A two-dimensional negative trion: a lower bound from the local energy, built term by term

Particles 1, 2 and 3 move in the xy plane with masses 1, 1 and 10 and charges −1, −1 and 1, and their centre of mass is at rest. The distances of 1 and 2 from 3 are a and b, and from each other u. Throughout, ∇² stands for Σ∇ᵢ²/mᵢ and ∇f·∇g for Σ∇ᵢf·∇ᵢg/mᵢ, summed over the moving particles. E is the ground-state energy. In units with ħ = 1, in which the Coulomb energy of unit charges at unit distance is 1,
  H = −∇²/2 + V, with V = −1/a − 1/b + 1/u.
A large variational calculation gives E ≈ −2.02959 (computed), and the continuum starts at −20/11. The task is to prove a lower bound without a basis set.

The configurations are |a − b| ≤ u ≤ a + b. The cosines of the triangle's angles at 1, 2 and 3 are c₁ = (a² + u² − b²)/(2au), c₂ = (b² + u² − a²)/(2bu) and c = (a² + b² − u²)/(2ab). The lowest state is unique and has no nodes, so it is a function of a, b and u that is symmetric in a and b. With Δ = ∇²,
  |∇a|² = 11/10, |∇b|² = 11/10, |∇u|² = 2, ∇a·∇b = c/10, ∇a·∇u = c₁, ∇b·∇u = c₂, Δa = 11/(10a), Δb = 11/(10b), Δu = 2/u.

The local energy of φ = exp(−S) is
  W = Hφ/φ = V + ΔS/2 − |∇S|²/2.
For any state ψ of this form, integration by parts gives ⟨ψ|H − W|ψ⟩ = ∫|∇ψ − ψ∇φ/φ|²/2 ≥ 0, so E ≥ inf W (Barta's inequality). Here S must be finite inside the region. It may have cusps, but no kink across a surface, which would add a delta function to W. W is concave in the coefficients of S, so optimizing them is a convex problem with one constraint for each configuration, and only a few constraints are active. Adding a multiple of f to S changes W at the rate Δf/2 − ∇S·∇f. It can raise the best bound by at most its coefficient times the sum of these rates, weighted by the active constraints' Lagrange multipliers. Limits are for ε → 0⁺. Where W diverges, the constraint is that its leading coefficient is not negative, and the rates are those of that coefficient. The rates use the printed coefficients. Multipliers and optimized values are only computed. The multipliers add up to 1, apart from those where W diverges, and negligible ones are left out. “Proved” means that W ≥ the bound, with its denominators cleared, was verified rigorously for all configurations by Bernstein subdivision. Proved bounds are rounded down, and the gaps and their percentages come from the bounds and E as printed.

Start with S = α(a + b) + βu, for which
  W = (11α − 20)/(20a) + (11α − 20)/(20b) + (β + 1)/u − 11α²/10 − β² − α²c/10 − αβc₁ − αβc₂.
With β = 0 and α = 1.82, E ≥ −3.98 is proved, which leaves a gap of 2.0 to the computed E.
At the optimum, the active constraints are:
  (1) a = 1/ε + 1, b = 1, u = 1/ε (particle 1 far away, in line on the same side of 3): W → −1.2α² − β² + 0.55α − 1, multiplier 1
  (2) a = 1 + ε, b = ε, u = 1 (particle 2 at 3, in line on the same side of 3): εW → 0.55α − 1, multiplier 6.9
Constraint (1) lies on a = 1/ε + b, u = 1/ε, where
  W → (11α − 20)/(20b) − 6α²/5 − β².

Each new term comes from a scan of simple ones, with constants sized from the variational wave function. Every candidate in turn is added, with all the coefficients roughly optimized, and one is picked by how much of the gap it closes, with a penalty for a long Δf. The other candidates shown are sampled afterwards, favouring those that gain, but leaving out any that beat it or nearly tie. Pairs of the candidates shown are tried too, though some may be skipped. A pair is kept only if it looks clearly better than those tried that include the term picked and have no tiny coefficient. The search also tries dropping a term that it added earlier, or changing any constant in it. These tries are reported only when they are adopted.

Round 1. About 120 candidates are tried for a term γf, including these:
  f = u²/(2 + u), Δf = 8/(2 + u) − 10u/(2 + u)² + 4u²/(2 + u)³.
  f = ln(10 + a + u) + ln(10 + b + u), Δf = 11/(10a(10 + a + u)) + 2/(u(10 + a + u)) − (31 + 20c₁)/(10(10 + a + u)²) + 11/(10b(10 + b + u)) + 2/(u(10 + b + u)) − (31 + 20c₂)/(10(10 + b + u)²).
  f = a²/(3 + a) + b²/(3 + b), Δf = 22/(5(3 + a)) − 11a/(2(3 + a)²) + 11a²/(5(3 + a)³) + 22/(5(3 + b)) − 11b/(2(3 + b)²) + 11b²/(5(3 + b)³).
One more from the sample is left out, because its weighted sum of rates is unreliable.
With all the coefficients optimized again:
  f | rates at (1), (2) | weighted sum | best γ | bound
  u²/(2 + u) | 0, 0 | 0 | no gain (meaning under about 1% of what is left to gain)
  ln(10 + a + u) + ln(10 + b + u) | 0, 0.05 | 0.35 | no gain
  a²/(3 + a) + b²/(3 + b) | −2.7, 0 | −2.7 | −1.4 | −2.81
Keep a²/(3 + a) + b²/(3 + b), so that S = α(a + b) + βu + γ(a²/(3 + a) + b²/(3 + b)).
With γ = −1.4, β = 0.05 and α = 2, E ≥ −2.84 is proved, which leaves a gap of 0.81.
At the optimum, the active constraint is:
  (1) a = 1.33, b = 0.18, u = 1.27 (67° apart as seen from 3): multiplier 1

Round 2. About 120 candidates are tried for a term δf, including these:
  f = ab/(a + b + u), Δf = (10a⁴ − 20a³b + 11a³u + 2a²u² − 20ab³ − 2abu² + 10b⁴ + 11b³u + 2b²u² − u⁴)/(10abu(a + b + u)²).
  f = u²/(2 + u).
  f = u²/(0.5 + u), Δf = 8/(0.5 + u) − 10u/(0.5 + u)² + 4u²/(0.5 + u)³.
  f = (a − b)²/(0.5 + u), Δf = 11(a − b)/(5a(0.5 + u)) − 11(a − b)/(5b(0.5 + u)) + 2(11 − c)/(5(0.5 + u)) − 2(a − b)²/(u(0.5 + u)²) + 4(a − b)(c₂ − c₁)/(0.5 + u)² + 4(a − b)²/(0.5 + u)³.
The rates are left out, because not all their weighted sums are reliable.
With all the coefficients optimized again:
  f | best δ | bound
  ab/(a + b + u) | 1.1 | −2.57
  u²/(2 + u) | 0.38 | −2.74
  u²/(0.5 + u) | 1.1 | −2.73
  (a − b)²/(0.5 + u) | −0.15 | −2.61
Keep ab/(a + b + u), so that S = α(a + b) + βu + γ(a²/(3 + a) + b²/(3 + b)) + δab/(a + b + u).
With δ = 1, γ = −0.6, β = 0.007 and α = 1.44, E ≥ −2.58 is proved, which leaves a gap of 0.55.
At the optimum, the active constraints are:
  (1) a = 2.89, b = 0.27, u = 2.62 (in line on the same side of 3): multiplier 0.56
  (2) a = 0.555, b = 0.155, u = 0.71 (in line on opposite sides of 3): multiplier 0.44

Round 3. About 120 candidates are tried for a term ηf, including these:
  f = ln(5 + a²) + ln(5 + b²), Δf = 22/(5(5 + a²)) − 22a²/(5(5 + a²)²) + 22/(5(5 + b²)) − 22b²/(5(5 + b²)²).
  f = a²/(1 + a) + b²/(1 + b), Δf = 22/(5(1 + a)) − 11a/(2(1 + a)²) + 11a²/(5(1 + a)³) + 22/(5(1 + b)) − 11b/(2(1 + b)²) + 11b²/(5(1 + b)³).
  f = au/(10 + a + b + u) + bu/(10 + a + b + u).
  f = ln(0.5 + a²) + ln(0.5 + b²), Δf = 22/(5(0.5 + a²)) − 22a²/(5(0.5 + a²)²) + 22/(5(0.5 + b²)) − 22b²/(5(0.5 + b²)²).
  f = (a − u)²/(10 + a + u)³ + (b − u)²/(10 + b + u)³.
  f = u²/(2 + u).
  f = au/(a + u) + bu/(b + u).
With all the coefficients optimized again:
  f | rates at (1), (2) | weighted sum | best η | bound
  ln(5 + a²) + ln(5 + b²) | −0.294, 0.456 | 0.036 | 0.76 | −2.56
  a²/(1 + a) + b²/(1 + b) | −0.50, 1.3 | 0.29 | 0.67 | −2.44
  au/(10 + a + b + u) + bu/(10 + a + b + u) | 0.0050, 0.13 | 0.06 | 0.56 | −2.54
  ln(0.5 + a²) + ln(0.5 + b²) | 0.53, 2.9 | 1.6 | 0.17 | −2.42
  (a − u)²/(10 + a + u)³ + (b − u)²/(10 + b + u)³ | 0.0042, −0.0018 | 0.0016 | 29 | −2.54
  u²/(2 + u) | 1.1, −0.32 | 0.48 | 0.39 | −2.45
  au/(a + u) + bu/(b + u) | −0.40, 0.0019 | −0.22 | −0.36 | −2.50
Keep ln(0.5 + a²) + ln(0.5 + b²), so that S = α(a + b) + βu + γ(a²/(3 + a) + b²/(3 + b)) + δab/(a + b + u) + η(ln(0.5 + a²) + ln(0.5 + b²)).
With η = 0.18, δ = 1, γ = −1, β = −0.03 and α = 1.37, E ≥ −2.44 is proved, which leaves a gap of 0.41.
At the optimum, the active constraints are:
  (1) a = 1.85, b = 0.43, u = 1.42 (in line on the same side of 3): multiplier 0.49
  (2) a = 0.7, b = 0.1, u = 0.8 (in line on opposite sides of 3): multiplier 0.33
  (3) a = 0.65, b = 0.65, u = 1.11 (117° apart as seen from 3): multiplier 0.18

Round 4. About 100 candidates are tried for a term ζf, including these:
  f = u², Δf = 8. It makes ε²W → −4ζ² at a = 1/ε + 1, b = 1, u = 1/ε, so ζ = 0.
  f = u²/(3 + a + b + u), Δf = 8/(3 + a + b + u) − 11u²/(10a(3 + a + b + u)²) − 11u²/(10b(3 + a + b + u)²) − 2u(5 + 2c₁ + 2c₂)/(3 + a + b + u)² + 2u²(21 + c + 10c₁ + 10c₂)/(5(3 + a + b + u)³).
  f = ln(10 + u²), Δf = 80/(10 + u²)².
  f = ln(1 + u²), Δf = 8/(1 + u²)².
With all the coefficients optimized again:
  f | rates at (1), (2), (3) | weighted sum | best ζ | bound
  u²/(3 + a + b + u) | 0.93, −0.47, −0.33 | 0.24 | 0.34 | −2.37
  ln(10 + u²) | 0.51, −0.096, −0.15 | 0.19 | 0.61 | −2.34
  ln(1 + u²) | 1.38, −1.43, −1.53 | −0.071 | no gain
Keep ln(10 + u²), so that S = α(a + b) + βu + γ(a²/(3 + a) + b²/(3 + b)) + δab/(a + b + u) + η(ln(0.5 + a²) + ln(0.5 + b²)) + ζ ln(10 + u²).
With ζ = 0.6, η = 0.16, δ = 0.8, γ = −1, β = −0.15 and α = 1.434, E ≥ −2.36 is proved, which leaves a gap of 0.33.

So far, S = 1.434(a + b) − 0.15u − (a²/(3 + a) + b²/(3 + b)) + 0.8ab/(a + b + u) + 0.16(ln(0.5 + a²) + ln(0.5 + b²)) + 0.6 ln(10 + u²)
gives E ≥ −2.36. The gap is 17% of the first one, and 160% of the binding energy. Optimized, all the terms give −2.34, and leaving out one that was added earlier would give:
  without a²/(3 + a) + b²/(3 + b): −2.98
  without ab/(a + b + u): −2.63
  without ln(0.5 + a²) + ln(0.5 + b²): −2.52

The search went further. Those steps are left out, as each gained little or was not proved, but they did lead to a better bound. The best one proved is E ≥ −2.33, which leaves a gap of 0.30, and comes from
  S = 1.4(a + b) − 0.09u − (a²/(3 + a) + b²/(3 + b)) + 0.9ab/(a + b + u) + 0.16(ln(0.5 + a²) + ln(0.5 + b²)) + 0.7 ln(10 + u²) − 0.09 ln(1 + u²).